Casimir bounds for Ni₆Cu₂Cr₂ as a polyhedron of 6 triangles, 2 quadrilaterals and 2 pentagons

Sites 1, 6 are Cu²⁺ (s = 1/2); sites 2, 5 are Cr³⁺ (s = 3/2); sites 3, 4, 7, 8, 9, 10 are Ni²⁺ (s = 1). H = Σ J Sᵢ·Sⱼ over 18 bonds (model values, cm⁻¹):
J = 60 on 1–8, 1–9, 6–7, 6–10
J = 20 on 3–4, 3–7, 4–9, 7–8, 7–10, 8–9, 8–10, 9–10
J = −10 on 1–2, 5–6
J = −4 on 2–3, 2–7, 4–5, 5–9
Bound E₀, the lowest of its 46,656 energies, by splitting H into solvable pieces.

Bounds are rounded outwards (lower ones down, upper ones up). Gaps, the slack and its shares come from the printed numbers.

If H is a sum of pieces, E₀ is at least the sum of their lowest eigenvalues. S(A) sums the spins on the sites A, so S(A)² = Σ s(s+1) + 2Σ Sᵢ·Sⱼ. Two such spins of sizes a and b, coupled to c (written a ⊗ b → c), have S(A)·S(B) = [c(c+1) − a(a+1) − b(b+1)]/2. Images are under (1 6)(2 5)(3 4)(7 9)(8 10).

Minimizing each bond, E₀ ≥ −2×10×(1/2)×(3/2) − 4×60×(1/2)×(1 + 1) − 4×4×1×(3/2) − 8×20×1×(1 + 1) = −599. That would need S₇·S(3,6,8,10) = −3×2 − 1 = −7, below its minimum −4.5.

A star is a site with some of its neighbours. A linear program shares the couplings among stars:
  10 S₇·S(3,6,8,10) ≥ −10×1×(7/2 + 1) = −45; likewise S₉·S(1,4,8,10)
  10 S₈·S(1,7,9,10) ≥ −10×1×(7/2 + 1) = −45; likewise S₁₀·S(6,7,8,9)
  50 S₁·S(8,9) ≥ −50×(1/2)×(2 + 1) = −75; likewise S₆·S(7,10)
  10 S₃·S(4,7) ≥ −10×1×(2 + 1) = −30; likewise S₄·S(3,9)
  −10 S₁·S₂ ≥ −10×(1/2)×(3/2) = −7.5; likewise S₅·S₆
  −4 S₂·S₃ ≥ −4×(3/2)×1 = −6; likewise S₄·S₅
  −4 S₂·S₇ ≥ −4×(3/2)×1 = −6; likewise S₅·S₉
Pairs in several pieces get their full J: 50 + 10 = 60 on 1–8, 1–9; 2×10 = 20 on 3–4, 3–7, 7–8, 7–10, 8–10 (and pairs equivalent by symmetry). So E₀ ≥ −2×45 − 2×45 − 2×75 − 2×30 − 2×7.5 − 2×6 − 2×6 = −429. No weights do better: ⟨Sᵢ·Sⱼ⟩ = 0.75 on 1–2, 5–6; −1 on 1–8, 3–4, 6–10, 7–8, 7–10, 8–9, 9–10; −0.5 on 1–9, 6–7; 1.5 on 2–3, 2–7, 4–5, 5–9; −2 on 3–7, 4–9; −1.5 on 8–10 obeys all such inequalities at this energy. But it makes S(1,8,9)² = 4.75 + 2×(−2×1 − 0.5) = −0.25, below its minimum 0.75.

Adding triangles:
  10 S₇·S(3,6,8) ≥ −10×1×(5/2 + 1) = −35; likewise S₉·S(1,4,10)
  10 S₈·S(1,7,10) ≥ −10×1×(5/2 + 1) = −35; likewise S₁₀·S(6,8,9)
  30 S₁·S(8,9) ≥ −30×(1/2)×(2 + 1) = −45; likewise S₆·S(7,10)
  10 S(1,8,9)² ≥ 10×(1/2)×(3/2) = 7.5; likewise S(6,7,10)²
  10 S₃·S(4,7) ≥ −10×1×(2 + 1) = −30; likewise S₄·S(3,9)
  −10 S₁·S₂ ≥ −10×(1/2)×(3/2) = −7.5; likewise S₅·S₆
  −4 S₂·S₃ ≥ −4×(3/2)×1 = −6; likewise S₄·S₅
  −4 S₂·S₇ ≥ −4×(3/2)×1 = −6; likewise S₅·S₉
Pairs in several pieces get their full J: 30 + 20 + 10 = 60 on 1–8, 1–9; 2×10 = 20 on 3–4, 3–7, 7–8, 8–10 (and pairs equivalent by symmetry). Subtract the squares' s(s+1) terms, 40×2 + 20×0.75 = 95. So E₀ ≥ −2×35 − 2×35 − 2×45 + 2×7.5 − 2×30 − 2×7.5 − 2×6 − 2×6 − 95 = −409. Bicliques such as S(1,7)·S(2,8) gain nothing.

S(A)², S(B)² and S(A)·S(B) commute, so mixed pieces are solvable too, bonded or not:
  10 S₇·S(3,6,8) ≥ −10×1×(5/2 + 1) = −35; likewise S₉·S(1,4,10)
  10 S₈·S(1,7,10) + 2 S(1,7,10)² is least at 1 ⊗ 5/2 → 3/2: 10×(−3.5) + 2×8.75 = −17.5 [2 images]
  50 S₁·S(8,9) + 8 S(8,9)² is least at 1/2 ⊗ 1 → 1/2: 50×(−1) + 8×2 = −34 [2 images]
  10 S₃·S(4,7) ≥ −10×1×(2 + 1) = −30; likewise S₄·S(3,9)
  −10 S₁·S₂ ≥ −10×(1/2)×(3/2) = −7.5; likewise S₅·S₆
  −4 S₁·S₇ ≥ −4×(1/2)×1 = −2; likewise S₆·S₉
  −4 S₁·S₁₀ ≥ −4×(1/2)×1 = −2; likewise S₆·S₈
  −4 S₂·S₃ ≥ −4×(3/2)×1 = −6; likewise S₄·S₅
  −4 S₂·S₇ ≥ −4×(3/2)×1 = −6; likewise S₅·S₉
Pairs in several pieces get their full J: 4 − 4 = 0 on 1–7, 1–10; 50 + 10 = 60 on 1–8, 1–9; 2×10 = 20 on 3–4, 3–7, 7–8, 8–10; 16 + 4 = 20 on 7–10 (and pairs equivalent by symmetry). Subtract the squares' s(s+1) terms, 40×2 + 4×0.75 = 83. So E₀ ≥ −2×35 − 2×17.5 − 2×34 − 2×30 − 2×7.5 − 2×2 − 2×2 − 2×6 − 2×6 − 83 = −363.

Any state's mean energy bounds E₀ from above. A collinear state with 3, 5, 6, 8, 9 down frustrates 2–3, 4–5, 7–10, 8–9 and gives −4×30 − 6×20 − 2×7.5 − 2×6 + 2×6 + 2×20 = −215. In a coupled state Sᵢ acts as gᵢS(A) (projection theorem), with g = 1 at first. Joining A to B adds the energy K times the product S(A)·S(B), where K = Σ J gᵢgⱼ over the bonds between them:
  Align S(4,7) to 2: g = 1/2.
  Align S(8,9) to 2: g = 1/2, inner bonds 20×1 = 20.
  S₂ with S₅, 3/2 ⊗ 3/2 → 0: product (0 − 3.75 − 3.75)/2 = −3.75, K = 0, energy 0.
  S₁ with S(8,9), 1/2 ⊗ 2 → 3/2: product (3.75 − 0.75 − 6)/2 = −1.5, K = 2×60×(1/2) = 60, energy −90; g scales by (0.75 − 1.5)/3.75 = −1/5 and 6/5.
  S(1,8,9) with S₆, 3/2 ⊗ 1/2 → 2: product (6 − 3.75 − 0.75)/2 = 0.75, K = 0, energy 0; g scales by (3.75 + 0.75)/6 = 3/4 and 1/4.
  S₃ with S(4,7), 1 ⊗ 2 → 1: product (2 − 2 − 6)/2 = −3, K = 2×20×(1/2) = 20, energy −60; g scales by (2 − 3)/2 = −1/2 and 3/2.
  S(1,6,8,9) with S₁₀, 2 ⊗ 1 → 1: product (2 − 6 − 2)/2 = −3, K = 60×(1/4) + 2×20×(9/20) = 33, energy −99; g scales by (6 − 3)/2 = 3/2 and −1/2.
  S(1,6,8,9,10) with S(3,4,7), 1 ⊗ 1 → 0: product (0 − 2 − 2)/2 = −2, K = 60×(3/8)×(3/4) + 2×20×(27/40)×(3/4) + 20×(−1/2)×(3/4) = 29.625, energy −59.25.
So E₀ ≤ 20 − 90 − 60 − 99 − 59.25 = −288.25, with S = 0.

method | certified E₀ | relative gap to −306.50
18 bonds | ≥ −599.00 | 95.4%
+ 98 stars | ≥ −429.00 | 40%
+ 6 triangles | ≥ −409.00 | 33%
+ 5 bicliques | ≥ −409.00 | 33%
18 pieces as above | ≥ −363.00 | 18%
best mixed pieces found (1 s) | ≥ −327.55 | 6.9%
SDP, ⟨O†O⟩ ≥ 0 for O linear in the spins (25 moments, <0.1 s) | ≥ −487.48 | 59%
SDP, O quadratic (515 moments, 0.4 s) | ≥ −310.24 | 1.2%
collinear | ≤ −215.00 | 30%
coupled | ≤ −288.25 | 6.0%
matrix-product state (44 multiplets kept, S = 0, 0.8 s) | ≤ −306.50 | 0

Uncertified ⟨Sᵢ·Sⱼ⟩, averaged over images, in the matrix-product state (coupled state in brackets): 0.41 (0.00) on 1–2, −0.73 (−0.75) on 1–8, −0.71 (−0.66) on 1–9, −0.50 (0.00) on 2–3, 0.81 (0.00) on 2–7, −1.55 (−1.50) on 3–4, −1.28 (−1.26) on 3–7, −1.24 (−1.18) on 7–8, 0.87 (0.88) on 7–10, −1.30 (−1.35) on 8–10. The last split's slack, −306.5 + 363 = 56.5, divides among its pieces by how far their means in that state (from unrounded correlations) exceed their minima:
piece | mean | minimum | share with images
50 S₁·S(8,9) + 8 S(8,9)² | −26.0 | −34 | 28%
−4 S₂·S₃ | 2.0 | −6 | 28%
−10 S₁·S₂ | −4.1 | −7.5 | 12%
−4 S₂·S₇ | −3.2 | −6 | 10%
10 S₇·S(3,6,8) | −32.3 | −35 | 10%
10 S₃·S(4,7) | −28.3 | −30 | 6%
10 S₈·S(1,7,10) + 2 S(1,7,10)² | −16.4 | −17.5 | 4%
−4 S₁·S₇ | −1.51 | −2 | 2%
−4 S₁·S₁₀ | −1.85 | −2 | 1%
Rounding makes the shares total 101%.